Three-photon Rabi model with a Kerr term: lowest level of a sector

A doublet (σz = ±1, σ₊ = σ₋† = |↑⟩⟨↓|) couples to an untruncated oscillator a. In units of a's quantum,
H = a†a + 0.1σz + 0.1a†²a² + 0.15(a³ + a†³)(σ₊ + σ₋).
Enclose the lowest energy E among the states that H connects to |0,↓⟩ (no quanta).

Bounds are rounded outwards (lower ones down, upper ones up). Gaps, misses and percentage errors come from the printed numbers.

a³σ₊ annihilates |0,↓⟩, and a†³σ₊ and a†³σ₋ alternately generate |0,↓⟩, |3,↑⟩, |6,↓⟩, |9,↑⟩, |12,↓⟩, …. In this chain d(n) = ⟨n|H|n⟩ and β(n) = ⟨n−1|H|n⟩², counting sites from 0.
|6j,↓⟩: d(2j) = 6j − 0.1 + 0.1(6j)(6j−1) = 3.6j² + 5.4j − 0.1, β(2j) = 0.0225(6j)(6j−1)(6j−2).
|6j+3,↑⟩: d(2j+1) = (6j+3) + 0.1 + 0.1(6j+3)(6j+2) = 3.6j² + 9j + 3.7, β(2j+1) = 0.0225(6j+3)(6j+2)(6j+1).
Thus d = −0.1, 3.7, 8.9, 16.3, 25.1, 36.1, 48.5, 63.1, … and β = 0, 0.135, 2.7, 11.34, 29.7, 61.425, 110.16, 179.55, ….

For any weight q > 0, a link can lower the energy by at most qψ(n)² + (β/q)ψ(n−1)², by a completed square. So H ≥ diag R, with R(n) = d(n) − q(n) − β(n+1)/q(n+1) and q(0) = 0. The weights q(2j) = 0.1(6j)(6j−1) and q(2j+1) = 0.1(6j+3)(6j+2) give
R(2j) = 3.6j² + 5.4j − 0.1 − 0.1(6j)(6j−1) − 0.225(6j+1) = 4.65j − 0.325,
R(2j+1) = 3.6j² + 9j + 3.7 − 0.1(6j+3)(6j+2) − 0.225(6j+4) = 4.65j + 2.2.
So R = −0.325, 2.2, 4.325, 6.85, 8.975, … and E ≥ R(0) = −0.325.

Now keep sites 0 to 3 exact. Beyond site 3, R(n) ≥ R(4) = 8.975 ≥ x = −0.1386, so there the pivots of H − x, eliminated inwards by p(n) = d(n) − x − β(n+1)/p(n+1), are at least q(n). From q(4) = 13.2, rounding down:
p(3): 16.4386 − 29.7/13.2 → 14.1886
p(2): 9.0386 − 11.34/14.1886 → 8.2393
p(1): 3.8386 − 2.7/8.2393 → 3.5109
p(0): 0.0386 − 0.135/3.5109 → 0.0001
All are positive, so E ≥ −0.1386. The state ψ = (200, −21, 4, −1) has Σψ² = 40458 and Σdψ² = −4000 + 1631.7 + 142.4 + 16.3 = −2209.6, and the links subtract 2(4200√0.135 + 84√2.7 + 4√11.34) ≥ 3389.3, so ⟨H⟩ ≤ (−2209.6 − 3389.3)/40458 ≤ −0.1383.

The coupling lowers the level by S = d(0) − E ≈ 0.0384. Each row is a separate certificate, whose pivots keep more digits than the worked ones.
last site kept | lower (pivots) | upper (chain cut there) | gap/S | time
1 | −0.146 | −0.135 | 0.29 | 5 ms
2 | −0.13883 | −0.13814 | 0.018 | 4 ms
3 | −0.138454 | −0.138406 | 0.0013 | 6 ms
4 | −0.1384325 | −0.1384292 | 8.6e-5 | 5 ms
5 | −0.13843125 | −0.13843103 | 5.7e-6 | 6 ms
6 | −0.138431172 | −0.138431158 | 3.6e-7 | 7 ms

The bound −0.325 misses by 486% of S, of which 16% is ⟨R⟩ − R(0) and 84% the dropped squares. Uncertified, ⟨a†a⟩ ≈ 0.0352 and ⟨σz⟩ ≈ −0.978.

Second-order perturbation theory about site 0 gives −0.1 − 0.135/3.8 ≈ −0.1355, which is too high by 7.6% of S. Fourth order adds (0.135/3.8²)(0.135/3.8 − 2.7/9) ≈ −0.0025, and the sum, −0.1380, is too high by 1.1% of S. Without the odd links (rotating-wave approximation) the lowest level is the unpaired |0,↓⟩, at −0.1, which is too high by 100% of S.

With the couplings scaled by λ, new round weights, and the miss and S taken from each row's upper bound:
λ | bound from the least R | E | its miss/S
0.25 | −0.11875 | [−0.10224, −0.10223] | 741%
0.5 | −0.15625 | [−0.10905, −0.10904] | 522%
1.5 | −0.6625 | [−0.1995, −0.1994] | 466%
2 | −1.000 | [−0.446, −0.445] | 161%
3 | −32.50 | [−30.35, −30.34] | 7.1%